Forces and potentials from energy bounds for ¹Σ⁺, ³Σ⁺ and ³Π in FN¹⁴⁺ at R = 0.4 bohr

Two electrons move in the continuum around fixed nuclei: F and N are a distance R apart, where R = 0.4. In atomic units Ĥ = h₁ + h₂ + 1/r₁₂, with h = −∇²/2 − 9/r_F − 7/r_N. Energies omit the nuclear repulsion, 63/0.4 = 157.5. The point group is C∞v, of whose rotations about the z axis only multiples of 45° are used to sort the states. In each of the sectors ¹Σ⁺ (totally symmetric), ³Σ⁺ and ³Π (transforming like x), the levels are E₀ ≤ E₁ ≤ …, with each multiplet counted once. What does an enclosure of E₀ prove about the exact state?

Bounds are rounded outwards (lower ones and ρ down, upper ones up), and the factor 2λ + 2c − s is rounded up. Relative widths come from the printed numbers.

Certified lower bounds on the levels of h include −59.372 (1σ), −43.059 (2σ), −24.376 (1π), −20.337 (3σ), −16.803 (4σ), −14.706 (2π) and −11.879 (3π). Their sums bound the levels of Ĥ, as the repulsion is positive. Bazley's projection, 1/r₁₂ ≥ (Q r₁₂ Q)⁻¹ with Q spanned by the pairs of 21 orbitals, restores part of it:

sector | some low configurations without repulsion | Bazley's E₀ ≥ | Bazley's E₁ ≥
¹Σ⁺ | (1σ)² −118.744, 1σ 2σ −102.431, (2σ)² −86.118 | −114.257 | −98.769
³Σ⁺ | 1σ 2σ −102.431, 1σ 3σ −79.709, 1σ 4σ −76.175 | −99.998 | −77.842
³Π | 1σ 1π −83.748, 1σ 2π −74.078, 1σ 3π −71.251 | −81.469 | −72.445

A normalized ψ of K correlated Gaussians has λ = ⟨Ĥ⟩ and r = (Ĥ − λ)ψ. Even with half its kinetic energy, h is certified to stay above −104. So with T the electrons' kinetic energy and any s > 0, Ĥ + c ≥ (T + s)/2 for c = 208 + s/2. Given ρ ≤ E₁ and μ ≥ ⟨r|(Ĥ + c)⁻¹|r⟩, the weighted Temple inequality bounds λ − E₀ by ε = μ(ρ + c)/(ρ − λ). Where Bazley's bound on E₀ is closer, ε is the distance to that. The part χ of ψ orthogonal to the exact state lies above ρ and has ⟨χ|Ĥ − E₀|χ⟩ ≤ ε, so ‖χ‖² ≤ b = ε/(ρ − λ) and ⟨χ|T|χ⟩ ≤ τ = 2ε + (2λ + 2c − s)b. By hydrogen's inequality ⟨χ|1/r|χ⟩ ≤ ‖χ‖‖∇χ‖, its 1/r₁₂ is at most √(bτ), and its Σ1/r over both electrons twice that. For an operator A ≥ 0, √⟨A⟩ obeys the triangle inequality, so the exact mean lies between the two values (√⟨ψ|A|ψ⟩ ± √⟨χ|A|χ⟩)², once the larger is divided by 1 − b. Each step is rounded outwards, with μ covering the rounding of λ, and each ± has one more unit in its last digit for the rounding of the root before it.

¹Σ⁺ has ρ = −98.77, s = 50 and c = 233. Some smaller bases give:

K | λ | μ | ε | b | τ | √(T in ψ) ± √τ | exact T
32 | −113.809 | 0.0204 | 0.183 | 0.0122 | 2.67 | 8.34 ± 1.65 | [44, 102]
64 | −113.8169 | 0.00179 | 0.0160 | 0.00107 | 0.234 | 8.336 ± 0.485 | [61, 78]
128 | −113.81757 | 0.000130 | 0.00116 | 7.71×10⁻⁵ | 0.0169 | 8.336 ± 0.131 | [67.3, 71.7]

At K = 256 (45 s), λ = −113.817619 and μ = 1.40×10⁻⁵. Rounding up, ε = 0.000125, b = 0.000125/15.047619 = 8.31×10⁻⁶, τ = 2·0.000125 + 188.37·8.31×10⁻⁶ = 0.00182 and √(bτ) = 0.000123.

A | mean in ψ | its root ± √(bound in χ) | exact mean | relative width
T | 69.48850 | 8.3360 ± 0.0428 | [68.7, 70.3] | 2.3%
1/r₁₂ | 4.70921 | 2.1701 ± 0.0112 | [4.660, 4.759] | 2.1%
Σ1/r_F | 15.58986 | 3.9484 ± 0.0158 | [15.46, 15.72] | 1.7%
Σ1/r_N | 6.81522 | 2.6106 ± 0.0158 | [6.73, 6.90] | 2.5%

³Σ⁺ has ρ = −77.85, s = 50 and c = 233. Some smaller bases give:

K | λ | μ | ε | b | τ | √(T in ψ) ± √τ | exact T
32 | −99.938 | 0.0193 | 0.060 | 0.00272 | 0.708 | 8.677 ± 0.843 | [61, 91]
64 | −99.9453 | 0.00156 | 0.0110 | 0.000498 | 0.130 | 8.677 ± 0.362 | [69, 82]
128 | −99.945928 | 0.000117 | 0.000822 | 3.73×10⁻⁵ | 0.00971 | 8.6770 ± 0.0987 | [73.5, 77.1]

At K = 256 (44 s), λ = −99.945966 and μ = 1.58×10⁻⁵. Rounding up, ε = 0.000111, b = 0.000111/22.095966 = 5.03×10⁻⁶, τ = 2·0.000111 + 216.11·5.03×10⁻⁶ = 0.00131 and √(bτ) = 8.12×10⁻⁵.

A | mean in ψ | its root ± √(bound in χ) | exact mean | relative width
T | 75.29034 | 8.6770 ± 0.0363 | [74.6, 76.0] | 1.9%
1/r₁₂ | 2.453832 | 1.56647 ± 0.00903 | [2.425, 2.483] | 2.4%
Σ1/r_F | 11.92396 | 3.4531 ± 0.0129 | [11.83, 12.02] | 1.6%
Σ1/r_N | 10.05349 | 3.1707 ± 0.0129 | [9.97, 10.14] | 1.7%

³Π has ρ = −72.45, s = 50 and c = 233 (its Gaussians also reach ³Φ, which Bazley's bound puts above −69.272). Some smaller bases give:

K | λ | μ | ε | b | τ | √(T in ψ) ± √τ | exact T
32 | −81.390 | 0.0155 | 0.079 | 0.00884 | 2.40 | 7.25 ± 1.56 | [32, 79]
64 | −81.3965 | 0.00248 | 0.0446 | 0.00499 | 1.36 | 7.25 ± 1.18 | [36, 72]
128 | −81.39738 | 0.000546 | 0.00980 | 0.00110 | 0.299 | 7.248 ± 0.548 | [44, 61]

At K = 256 (64 s), λ = −81.39755 and μ = 0.000114. Rounding up, ε = 0.00205, b = 0.00205/8.94755 = 0.000230, τ = 2·0.00205 + 253.21·0.000230 = 0.0624 and √(bτ) = 0.00379.

A | mean in ψ | its root ± √(bound in χ) | exact mean | relative width
T | 52.5409 | 7.249 ± 0.251 | [48.9, 56.3] | 14%
1/r₁₂ | 2.29746 | 1.5157 ± 0.0617 | [2.11, 2.49] | 17%
Σ1/r_F | 10.75592 | 3.2796 ± 0.0872 | [10.1, 11.4] | 12%
Σ1/r_N | 5.63322 | 2.3734 ± 0.0872 | [5.22, 6.06] | 15%

The total energy E is E₀ ∈ [λ − ε, λ] plus the centres' own 157.5. The virial theorem gives the force on a uniform stretch, −R dE/dR = E + ⟨T⟩:

state | E | E + ⟨T⟩ | dE/dR | the frame tends to
¹Σ⁺ | [43.6822, 43.6824] | [112.3822, 113.9824] | [−285.0, −280.9] | expand
³Σ⁺ | [57.5539, 57.5541] | [132.1539, 133.5541] | [−333.9, −330.3] | expand
³Π | [76.1004, 76.1025] | [125.0004, 132.4025] | [−332, −312] | expand

The exact means are ordered (with overlapping ones in braces) as follows.
T: ³Π < ¹Σ⁺ < ³Σ⁺
1/r₁₂: {³Π, ³Σ⁺} < ¹Σ⁺
Σ1/r_F: ³Π < ³Σ⁺ < ¹Σ⁺
Σ1/r_N: ³Π < ¹Σ⁺ < ³Σ⁺